A waveguide of width 3 with one bulge

x | 0 | 2 | 6 | 12 | 14 | 16
ceiling | 3 | 2 | 4 | 6 | 4 | 3
floor | 0 | 0 | 0 | 0 | 0 | 0

Two hard walls run straight between these heights, and level beyond them. Bound the eigenvalues λₙ of −∇² below the continuum.

Bounds are rounded outwards (lower ones down, upper ones up), and all levels with the potential V are rounded down. Gaps and percentages come from the printed numbers.

The continuum's edge is π²/9 = 1.096623. A cross-section of width w costs at least V = π²/w², so the lowest level of −f″ + Vf is a lower bound. Trial states f(x) times the local transverse ground state instead see W = V + (π²(a² + ab + b²)/3 + (a − b)²/4)/w², where a and b are the floor's and ceiling's slopes. So every level of −f″ + Wf is an upper bound (Born–Huang).

x | w | a, b | Ww²
0 to 2 | 3 to 2 | 0, −1/2 | 13π²/12 + 1/16 = 10.75
2 to 6 | 2 to 4 | 0, 1/2 | 13π²/12 + 1/16 = 10.75
6 to 12 | 4 to 6 | 0, 1/3 | 28π²/27 + 1/36 = 10.26
12 to 14 | 6 to 4 | 0, −1 | 4π²/3 + 1/4 = 13.41
14 to 16 | 4 to 3 | 0, −1/2 | 13π²/12 + 1/16 = 10.75

At the energy edge − κ², the solution that decays on the left starts with f′/f = κ. By Sturm, a level lies lower exactly if f has a node or ends with f′/f < −κ. In unit steps, integrate with each step's least V at κ = 0.83, and with its largest W at κ = 0.75. The integration carries unrounded values.

to x | w there | least V | f′/f | largest W | f′/f
1 | 5/2 | 1.097 | 0.830 | 1.721 | 1.045
2 | 2 | 1.579 | 1.050 | 2.689 | 1.442
3 | 5/2 | 1.579 | 1.079 | 2.689 | 1.466
4 | 3 | 1.097 | 0.872 | 1.721 | 1.126
5 | 7/2 | 0.806 | 0.691 | 1.195 | 0.866
6 | 4 | 0.617 | 0.538 | 0.878 | 0.661
7 | 13/3 | 0.526 | 0.429 | 0.641 | 0.467
8 | 14/3 | 0.453 | 0.333 | 0.547 | 0.327
9 | 5 | 0.395 | 0.240 | 0.471 | 0.197
10 | 16/3 | 0.347 | 0.143 | 0.411 | 0.056
11 | 17/3 | 0.307 | 0.034 | 0.361 | −0.120
12 | 6 | 0.274 | −0.102 | 0.320 | −0.404
13 | 5 | 0.274 | −0.271 | 0.536 | −0.674
14 | 4 | 0.395 | −0.390 | 0.838 | −1.029
15 | 7/2 | 0.617 | −0.306 | 0.878 | −9.6
16 | 3 | 0.806 | 0.063 | 1.195 | node

The first ends above −0.83 with no node, so no level is below 0.4077. The second has a node, so λ₁ ≤ 0.5342. These and finer steps give these levels, where with V only the first is a bound:

step | levels with V | with W
1 | 0.4161, 0.6705, 0.9411 | 0.5295, 0.8595
1/4 | 0.4396, 0.7098, 0.9927 | 0.4958, 0.8002, 1.0825
1/32 | 0.4473, 0.7225, 1.0086 | 0.4871, 0.7849, 1.0672

Cutting off a lead 1.5 widths down with a Robin wall of coefficient κ leaves a tail that costs at least its threshold minus κ². So λₙ is at least the smaller of that and the cut region's n-th level, which finite elements bound by Lehmann–Goerisch. The same functions, with tails that decay at the rate κ, give upper bounds. Binding is the edge minus the upper bound.

n | κ | lower | upper | binding/edge | gap/binding
1 | 0.789 | 0.473969 | 0.473971 | 56.8% | 0.00032%
2 | 0.5765 | 0.764155 | 0.764156 | 30.3% | 0.00030%
3 | 0.2451 | 1.03653 | 1.03654 | 5.48% | 0.017%

Neumann cuts at x = 0 and 16 leave level 4 at or above 1.306, so exactly three levels lie below the edge. Of the binding energies of the first three, in steps of 1/32, V gives 104%, 113% and 147%, and W gives 98%, 94% and 49%.